Choosing moments to bound the energy of a wheel with 8 spokes in the Hubbard model

The nine sites have one orbital each, and the 16 bonds are 1–2–…–9, 1–8, 1–9, 2–9, 3–9, 4–9, 5–9, 6–9 and 7–9. The Hamiltonian is H = −t Σ hᵢⱼ + U Σ nᵢ↑nᵢ↓, where hᵢⱼ = Σσ (c†ᵢσ cⱼσ + h.c.) hops along a bond. Here t = −1 and U = 8, so energies are in units of |t|.

E₀ is the lowest energy of this finite lattice model with six electrons. Which of 11 families of constraints raise a lower bound on it most?

Bounds are rounded outwards (lower ones down, upper ones up). Unless stated otherwise, gaps and percentages come from the printed numbers.

The one-electron levels are −2 (twice), −1.414 (twice), 0 (twice), 1.414 (twice) and 4, so six free electrons leave an open shell, with two in the two orbitals at −1.414, at a total of −10.83. With the interaction, the best determinant found, with Sᶻ = 3, gives E₀ ≤ −6.828, and a Lanczos vector of spin 1 over 7056 determinants gives E₀ ≤ −7.535. Their difference, 0.707, serves as the correlation energy.

A ground state makes the matrix ⟨A†B⟩ positive semidefinite for A, B in any list of operators, and has ⟨A†(Σnᵢ − 6)⟩ = 0, so the least ⟨H⟩ under these conditions is a lower bound. The first list has 1, cᵢσ, nᵢ, nᵢ↑nᵢ↓, cᵢ↑cᵢ↓, the spins Sᵢ and their adjoints. Averaging over spin rotations and the 16 permutations of the sites that preserve H leaves 35 unknown moments, and the bound is −10.586. No state has the optimal moments found. They make site 9 empty, single and double with probabilities p₀ = 0.000, p₁ = 1.000 and p₂ = 0.000, for which Cauchy–Schwarz limits √(⟨h₁₉⟩² + ⟨h₂₉⟩² + ⟨h₃₉⟩² + ⟨h₄₉⟩² + ⟨h₅₉⟩² + ⟨h₆₉⟩² + ⟨h₇₉⟩² + ⟨h₈₉⟩²) to √(8p₁)(√p₀ + √p₂) = 0.00, yet they have √(0.586² + 0.586² + 0.586² + 0.586² + 0.586² + 0.586² + 0.586² + 0.586²) = 1.66.

At site 1 the equations of motion are
  [c₁↑, H] = c₂↑ + c₈↑ + c₉↑ + 8n₁↓c₁↑,
  [n₁↓c₁↑, H] = 8n₁↓c₁↑ + (n₁↓c₂↑ − S⁻₁c₂↓ + c†₂↓c₁↑c₁↓) + (n₁↓c₈↑ − S⁻₁c₈↓ + c†₈↓c₁↑c₁↓) + (n₁↓c₉↑ − S⁻₁c₉↓ + c†₉↓c₁↑c₁↓).
They suggest some of these 11 candidates, each taken together with adjoints, spin-rotated images and i ↔ j:
- Hubbard operators: nᵢ↓cᵢ↑ on the 9 sites
- bond hops: c†ᵢσ cⱼσ′ on the 16 bonds
- bond pairs: cᵢσ cⱼσ′ on the 16 bonds
- spin-dressed electrons: Sᶻᵢcⱼ↑ + S⁻ᵢcⱼ↓ on the 16 bonds
- charge-dressed electrons: nᵢcⱼ↑ on the 16 bonds
- spin twists: Sᵢ×Sⱼ on the 16 bonds
- spin-dressed Hubbard operators: Sᶻᵢ(nⱼ↓ − ½)cⱼ↑ + S⁻ᵢ(nⱼ↑ − ½)cⱼ↓ on the 16 bonds
- distant pair dressings: c†ₖ↓cᵢ↑cᵢ↓ on the 20 pairs i, k two bonds apart
- distant pairs: cᵢσ cₖσ′ on the 20 pairs i, k two bonds apart
- two-site density matrices: ρ ⪰ 0 on the 16 bonds
- three-site density matrices: ρ ⪰ 0 on the 36 connected triples

Each round tries every candidate left. The table gives the share of the remaining gap that it closes, and the best is kept. A row ends when its family is kept. We stop after six rounds. Figures for sets whose bounds aren't printed use unrounded values.

candidate | round 1 | round 2 | round 3 | round 4 | round 5 | round 6
Hubbard operators | 39% | 8% | 11% | 24%
bond hops | 42%
bond pairs | 4% | 19% | 10% | 7% | 1% | 0.4%
spin-dressed electrons | 0% | 8% | 15%
charge-dressed electrons | 6% | 4% | 1% | 8% | 3% | 9%
spin twists | 0% | 0.1% | 4% | 0.2% | 0.4% | 0.1%
spin-dressed Hubbard operators | 0% | 0% | 6% | 10% | 30%
distant pair dressings | 3% | 1% | 0% | 1% | 4% | 1%
distant pairs | 0% | 1% | 1% | 0.3% | 0.3% | <0.1%
two-site density matrices | 7% | 3% | 0% | 0% | 0% | 0%
three-site density matrices | 38% | 30%

round | added | moments | largest block | seconds for the kept set | E₀ ≥ | gap/correlation energy
1 | bond hops | 99 | 14 | 0.1 | −9.313 | 251%
2 | three-site density matrices | 285 | 14 | 0.2 | −8.786 | 177%
3 | spin-dressed electrons | 309 | 14 | 0.2 | −8.599 | 150%
4 | Hubbard operators | 313 | 14 | 0.3 | −8.339 | 114%
5 | spin-dressed Hubbard operators | 375 | 22 | 0.4 | −8.101 | 80%
6 | charge-dressed electrons | 470 | 29 | 0.8 | −8.050 | 73%

The bond pairs work together with the bond hops: they raise the bound by 0.114 in round 1, but by 0.336 in round 2. Once the bond hops are in, the gain from Hubbard operators falls from 1.176 to 0.143. Leaving one family out of the final set multiplies its gap by 1.00 (bond hops), 1.10 (three-site density matrices), 1.75 (spin-dressed electrons), 1.69 (Hubbard operators), 1.51 (spin-dressed Hubbard operators) and 1.10 (charge-dressed electrons).

Here are some uncertified moments of the optima found, beside the symmetry-averaged trial state's. Some spin correlations are left out.

moment | round 1 | round 2 | round 6 | trial state
⟨n₁⟩ | 0.656 | 0.656 | 0.660 | 0.663
⟨n₉⟩ | 0.754 | 0.753 | 0.717 | 0.696
⟨n₁↑n₁↓⟩ | 0.003 | 0.010 | 0.010 | 0.013
⟨n₉↑n₉↓⟩ | 0.009 | 0.014 | 0.031 | 0.005
⟨h₁₂⟩ | −0.740 | −0.761 | −0.695 | −0.731
⟨h₁₉⟩ | −0.460 | −0.435 | −0.424 | −0.321
⟨S₁·S₂⟩ | – | −0.120 | −0.084 | −0.107
⟨S₁·S₉⟩ | – | 0.003 | −0.004 | 0.018

The mean occupations per one-electron orbital, each rounded on its own, are:

level | round 1 | round 2 | round 6 | trial state
−2.000 | 1.651 | 1.583 | 1.469 | 1.324
−1.414 | 1.165 | 1.278 | 1.250 | 1.286
0.000 | 0.089 | 0.018 | 0.179 | 0.239
1.414 | 0.089 | 0.113 | 0.071 | 0.133
4.000 | 0.012 | 0.015 | 0.063 | 0.037

With the multipliers checked in interval arithmetic, the families kept give −8.050 ≤ E₀ ≤ −7.535. For other values of U, here is the bracket with the first list and Hubbard operators, and the share of it that one more family closes.

U | −8 | −2 | 1 | 2 | 4 | 16
E₀ ≤ | −27.628 | −13.873 | −9.915 | −9.178 | −8.232 | −7.048
E₀ ≥ | −28.665 | −14.442 | −10.280 | −9.970 | −9.663 | −9.233
bond hops | 2% | 7% | 12% | 14% | 14% | 9%
bond pairs | 0% | 0% | 0% | 0% | 0% | 0%
spin-dressed electrons | 15% | 32% | 55% | 54% | 51% | 56%
charge-dressed electrons | 64% | 47% | 28% | 22% | 22% | 22%
spin twists | 0% | 0% | 0% | 0% | 0% | 0%
spin-dressed Hubbard operators | 8% | 6% | 21% | 16% | 18% | 39%
distant pair dressings | 1% | 7% | 18% | 4% | 1% | 0.3%
distant pairs | 0% | 0% | 0% | 0% | 0% | 0%
two-site density matrices | 1% | 0% | 0.5% | 1% | 0% | 0%
three-site density matrices | 33% | 18% | 21% | 18% | 17% | 29%